Choosing moments to bound the energy of a six-site piece of the triangular lattice in the Hubbard model

The sites, with one orbital each, lie on a triangular grid:

 1   2   3
   4   5   6

The nine nearest-neighbour bonds are 1–2–3, 4–5–6, 1–4, 2–4, 2–5, 3–5 and 3–6. The Hamiltonian is H = −t Σ hᵢⱼ + U Σ nᵢ↑nᵢ↓, where hᵢⱼ = Σσ (c†ᵢσ cⱼσ + h.c.) hops along a bond. Here t = −1 and U = 2, so energies are in units of |t|.

E₀ is the lowest energy of this finite lattice model with five electrons. Which of 11 families of constraints raise a lower bound on it most?

Bounds are rounded outwards (lower ones down, upper ones up), and in the table of candidates, shares between 1.5% and 2% are rounded down. Unless stated otherwise, gaps and percentages come from the printed numbers.

The one-electron levels are −1.802, −1.588, −0.594, −0.445, 1.247 and 3.182, so five free electrons leave an open shell, with one in the orbital at −0.594, at a total of −7.37. With the interaction, the best determinant found gives E₀ ≤ −5.4947, and a Lanczos vector of spin 1/2 over 300 determinants gives E₀ ≤ −5.8322. Their difference, 0.3375, serves as the correlation energy.

A ground state chosen with total Sᶻ = ½ makes the matrix ⟨A†B⟩ positive semidefinite for A, B in any list of operators, and has ⟨A†(Σnᵢ − 5)⟩ = ⟨A†(Sᶻ − ½)⟩ = 0, so the least ⟨H⟩ under these conditions is a lower bound. The first list has 1, cᵢσ, nᵢ, nᵢ↑nᵢ↓, cᵢ↑cᵢ↓, the spins Sᵢ and their adjoints. Operators that lead to an impossible sector are set to annihilate the state. Averaging over the symmetry (1↔6, 2↔5, 3↔4) leaves 117 unknown moments, and the bound is −7.3742, which up to rounding is no better than dropping the interaction. No state has the optimal moments found. They make site 2 empty, single and double with probabilities p₀ = 0.050, p₁ = 0.950 and p₂ = 0.000, for which Cauchy–Schwarz limits √(⟨h₁₂⟩² + ⟨h₂₃⟩² + ⟨h₂₄⟩² + ⟨h₂₅⟩²) to √(8p₁)(√p₀ + √p₂) = 0.62, yet they have √(1.072² + 1.351² + 0.384² + 0.272²) = 1.79.

At site 3 the equations of motion are
  [c₃↑, H] = c₂↑ + c₅↑ + c₆↑ + 2n₃↓c₃↑,
  [n₃↓c₃↑, H] = 2n₃↓c₃↑ + (n₃↓c₂↑ − S⁻₃c₂↓ + c†₂↓c₃↑c₃↓) + (n₃↓c₅↑ − S⁻₃c₅↓ + c†₅↓c₃↑c₃↓) + (n₃↓c₆↑ − S⁻₃c₆↓ + c†₆↓c₃↑c₃↓).
They suggest some of these 11 candidates, each taken together with adjoints, spin-rotated images and i ↔ j:
- Hubbard operators: nᵢ↓cᵢ↑ on the 6 sites
- bond hops: c†ᵢσ cⱼσ′ on the 9 bonds
- bond pairs: cᵢσ cⱼσ′ on the 9 bonds
- spin-dressed electrons: Sᶻᵢcⱼ↑ + S⁻ᵢcⱼ↓ on the 9 bonds
- pair-dressed holes: c†ⱼ↓cᵢ↑cᵢ↓ on the 9 bonds
- exchange operators: Sᵢ·Sⱼ on the 9 bonds
- distant pair dressings: c†ₖ↓cᵢ↑cᵢ↓ on the 5 pairs i, k two bonds apart
- distant pairs: cᵢσ cₖσ′ on the 5 pairs i, k two bonds apart
- two-site density matrices: ρ ⪰ 0 on the 9 bonds
- three-site density matrices: ρ ⪰ 0 on the 12 connected triples
- stationarity conditions: ⟨[H, A†B]⟩ = 0, true of any eigenstate, for A and B of the form cᵢ↑ or nᵢ↓cᵢ↑

Each round tries every candidate left. The table gives the share of the remaining gap that it closes, and the best is kept. A row ends when its family is kept. We stop after six rounds. Figures for sets whose bounds aren't printed use unrounded values.

candidate | round 1 | round 2 | round 3 | round 4 | round 5 | round 6
Hubbard operators | 75% | 27% | 37%
bond hops | 78%
bond pairs | 36% | 39% | 29% | 21% | 13% | 8%
spin-dressed electrons | 0% | 22% | 30% | 50%
pair-dressed holes | 32% | 12% | 5% | 14% | 36%
exchange operators | 0% | 1% | 9% | 5% | 2% | 1%
distant pair dressings | 13% | <0.1% | <0.1% | 6% | 16% | 22%
distant pairs | 1.5% | 3% | 1% | 1.5% | 1% | 0.3%
two-site density matrices | 28% | 3% | 0% | 0% | 0% | 0%
three-site density matrices | 73% | 50%
stationarity conditions | 0% | 1.5% | 10% | 11% | 6% | 6%

round | added | moments | largest block | seconds for the kept set | E₀ ≥ | gap/correlation energy
1 | bond hops | 421 | 27 | 0.3 | −6.1774 | 102%
2 | three-site density matrices | 1281 | 27 | 3.0 | −6.0065 | 52%
3 | Hubbard operators | 1285 | 27 | 3.0 | −5.9425 | 33%
4 | spin-dressed electrons | 1389 | 27 | 4.5 | −5.8870 | 16%
5 | pair-dressed holes | 1615 | 27 | 5.1 | −5.8673 | 10%
6 | distant pair dressings | 1850 | 29 | 6.0 | −5.8596 | 8.1%

The spin-dressed electrons work together with the bond hops: they raise the bound by under 0.001 in round 1, but by 0.076 in round 2. Once the bond hops are in, the gain from Hubbard operators falls from 1.149 to 0.092. Leaving one family out of the final set multiplies its gap by 1.07 (bond hops), 1.75 (three-site density matrices), 2.9 (Hubbard operators), 3.1 (spin-dressed electrons), 1.69 (pair-dressed holes) and 1.28 (distant pair dressings).

Here are some uncertified moments of the optima found, beside the symmetry-averaged trial state's. Some spin correlations are left out.

moment | round 1 | round 2 | round 6 | trial state
⟨n₁⟩ | 0.780 | 0.782 | 0.812 | 0.815
⟨n₂⟩ | 0.884 | 0.893 | 0.889 | 0.890
⟨n₃⟩ | 0.835 | 0.825 | 0.799 | 0.795
⟨n₁↑n₁↓⟩ | 0.045 | 0.054 | 0.065 | 0.069
⟨n₂↑n₂↓⟩ | 0.092 | 0.115 | 0.131 | 0.138
⟨n₃↑n₃↓⟩ | 0.058 | 0.078 | 0.086 | 0.089
⟨h₁₂⟩ | −0.911 | −0.934 | −0.987 | −1.010
⟨h₁₄⟩ | −0.800 | −0.774 | −0.725 | −0.711
⟨h₂₃⟩ | −1.089 | −1.137 | −1.240 | −1.268
⟨h₂₄⟩ | −0.462 | −0.447 | −0.402 | −0.389
⟨h₂₅⟩ | −0.434 | −0.410 | −0.281 | −0.261
⟨S₁·S₂⟩ | – | −0.124 | −0.140 | −0.143
⟨S₁·S₄⟩ | – | −0.081 | −0.058 | −0.054
⟨S₂·S₃⟩ | – | −0.228 | −0.247 | −0.251
⟨S₂·S₄⟩ | – | 0.015 | 0.015 | 0.015
⟨S₂·S₅⟩ | – | −0.029 | −0.006 | −0.002

With the multipliers checked in interval arithmetic, the families kept give −5.8596 ≤ E₀ ≤ −5.8322. For other values of U, here is the bracket with the first list and Hubbard operators, and the share of it that one more family closes.

U | −8 | −2 | 1 | 4 | 8 | 16
E₀ ≤ | −19.861 | −9.759 | −6.509 | −4.918 | −4.039 | −3.447
E₀ ≥ | −21.129 | −10.262 | −6.655 | −5.747 | −5.342 | −5.072
bond hops | 22% | 39% | 43% | 32% | 26% | 19%
bond pairs | 0% | 0% | 0% | 0% | 0% | 0%
spin-dressed electrons | 16% | 26% | 66% | 70% | 72% | 71%
pair-dressed holes | 28% | 30% | 23% | 9% | 6% | 3%
exchange operators | 0% | 0% | 0% | 0% | 0% | 0%
distant pair dressings | 13% | 15% | 14% | 3% | 2% | 1%
distant pairs | 0% | 0% | 0% | 0% | 0% | 0%
two-site density matrices | 15% | 11% | 10% | 24% | 38% | 55%
three-site density matrices | 64% | 61% | 50% | 62% | 68% | 73%
stationarity conditions | 1% | 2% | 3% | 2% | 2% | 1%